Temple and Lehmann bounds for a Martin-type power law for bottom–charm mesons in the s wave

In the continuum in three dimensions, H = −0.4∇² + V(r), in GeV and GeV⁻¹, for a reduced mass of 1.25, with V(r) = 7r^(1/10) − 8. Bound the lowest level E with ℓ = 0, using N-term polynomials in r times r e^(−r) or in r² times r e^(−0.3r²) as reduced radial functions. Errors are relative to the kinetic energy.

Bounds are rounded outwards (lower ones down, upper ones up), and Temple's parameter ρ is rounded down. Errors and the gap come from the printed numbers.

Temple's bound, E ≥ ⟨H⟩ − σ²/(ρ − ⟨H⟩) with σ² = ⟨H²⟩ − ⟨H⟩², follows from (H − E)(H − ρ) ≥ 0. It needs a ρ above ⟨H⟩ and no higher than the rest of this sector's spectrum. Interval arithmetic shows V ≥ 0.2553 − 0.009487564/sinh²(0.41r) − 1.571371904 sech²(0.41r). That Pöschl–Teller potential, a constant plus 0.4[α²s(s − 1)/sinh²(αr) − α²b(b + 1) sech²(αr)] with α = 0.41, s = 0.83 and b = 4.36, adds 0.4[−α²(b − s − 2n)²] to that constant for n nodes. It therefore has its second level at 0.2553 + 0.4[−(0.41·1.53)²] ≈ 0.0979, so take ρ = 0.09. For reference, node counting gives −0.452062167 < E < −0.452062166, with a kinetic energy near 0.359. The tables give the N-term Ritz upper bound, that state's variance and Temple bound, and Lehmann's lower bound. Brackets give errors from the middle of the node count's interval.

For u = r e^(−r), Hu/u = 0.8/r − 8.4 + 7r^(1/10). ⟨1/r⟩ = 1 and ⟨r^(1/10)⟩ ≈ 1.0252261, so ⟨H⟩ ≈ −0.423417. The square is 0.64/r² − 13.44/r + 11.2/r^(9/10) + 70.56 − 117.6r^(1/10) + 49r^(1/5), so ⟨H²⟩ ≈ 1.28000 − 13.44000 + 10.93575 + 70.56000 − 120.56659 + 51.69952 ≈ 0.4687 and σ² ≈ 0.2894. Temple subtracts 0.2894/0.5134 ≈ 0.5637.
With u normalized and ru added, the matrices of 1, H and H² are S ≈ [[1, 1.5], [1.5, 3]], H ≈ [[−0.423417, −0.676297], [−0.676297, −0.796408]] and G ≈ [[0.468675, −0.00305654], [−0.00305654, 0.803365]]. From the unrounded entries, Ritz's equation is λ² + 0.0503597λ − 0.160219 ≈ 0. Lehmann's bound, the best Temple bound in the span, is the root below ρ of det(G − ρH − λ(H − ρS)), here λ² − 8.09375λ − 3.97610 ≈ 0.
N | Ritz | its σ² | its Temple bound | Lehmann
1 | −0.423 (8.1%) | 0.2894 | −0.988 (149%) | −0.988 (149%)
2 | −0.426 (7.3%) | 0.1975 | −0.809 (99%) | −0.465 (3.6%)
3 | −0.4478 (1.2%) | 0.0229 | −0.491 (11%) | −0.4559 (1.1%)
4 | −0.45191 (0.042%) | 0.000255 | −0.45239 (0.091%) | −0.45234 (0.077%)
6 | −0.452035 (0.0076%) | 0.000236 | −0.45248 (0.12%) | −0.45218 (0.033%)
8 | −0.45206163 (0.00015%) | 0.0000926 | −0.45224 (0.050%) | −0.452122 (0.017%)
At N = 8 (0.1 s), the Ritz state's innermost 1% of probability carries 98% of σ², and its outermost 1% carries under 1%. The node count's ρ = 0.152 would take Lehmann's bound to −0.452097 (0.0097%).

For u = r e^(−0.3r²), Hu/u = −7.28 + 7r^(1/10) − 0.144r². ⟨r^(1/10)⟩ ≈ 1.0289279 and ⟨r²⟩ = 5/2 = 2.5, so ⟨H⟩ ≈ −0.437505. The square is 52.9984 − 101.92r^(1/10) + 49r^(1/5) + 2.09664r² − 2.016r^(21/10) + 0.020736r⁴, so ⟨H²⟩ ≈ 52.9984000 − 104.8683303 + 51.9921805 + 5.2416000 − 5.3586564 + 0.2160000 ≈ 0.2211938 and σ² ≈ 0.029783. Temple subtracts 0.029783/0.52750 ≈ 0.05646.
Adding r²u gives S ≈ [[1, 2.5], [2.5, 10.4167]], H ≈ [[−0.437505, −1.09355], [−1.09355, −1.50594]] and G ≈ [[0.221194, 0.557871], [0.557871, 2.1181]]. From the unrounded entries, Ritz's equation is λ² + 0.142922λ − 0.128881 ≈ 0. Lehmann's is λ² − 0.210772λ − 0.348061 ≈ 0.
N | Ritz | its σ² | its Temple bound | Lehmann
1 | −0.437 (4.2%) | 0.0298 | −0.494 (12%) | −0.494 (12%)
2 | −0.437 (4.2%) | 0.0298 | −0.494 (12%) | −0.494 (12%)
3 | −0.4493 (0.77%) | 0.0126 | −0.473 (5.8%) | −0.470 (5.0%)
4 | −0.4498 (0.63%) | 0.01091 | −0.471 (5.3%) | −0.469 (4.7%)
6 | −0.45133 (0.20%) | 0.00589 | −0.463 (3.0%) | −0.4613 (2.6%)
8 | −0.45172 (0.095%) | 0.00379 | −0.4588 (1.9%) | −0.4582 (1.7%)
At N = 8 (0.1 s), the Ritz state's innermost 1% of probability carries 54% of σ², and its outermost 1% carries 4%.

With ρ = 0.09, the tables give at best −0.452122 ≤ E ≤ −0.45206163, a gap of 0.017%.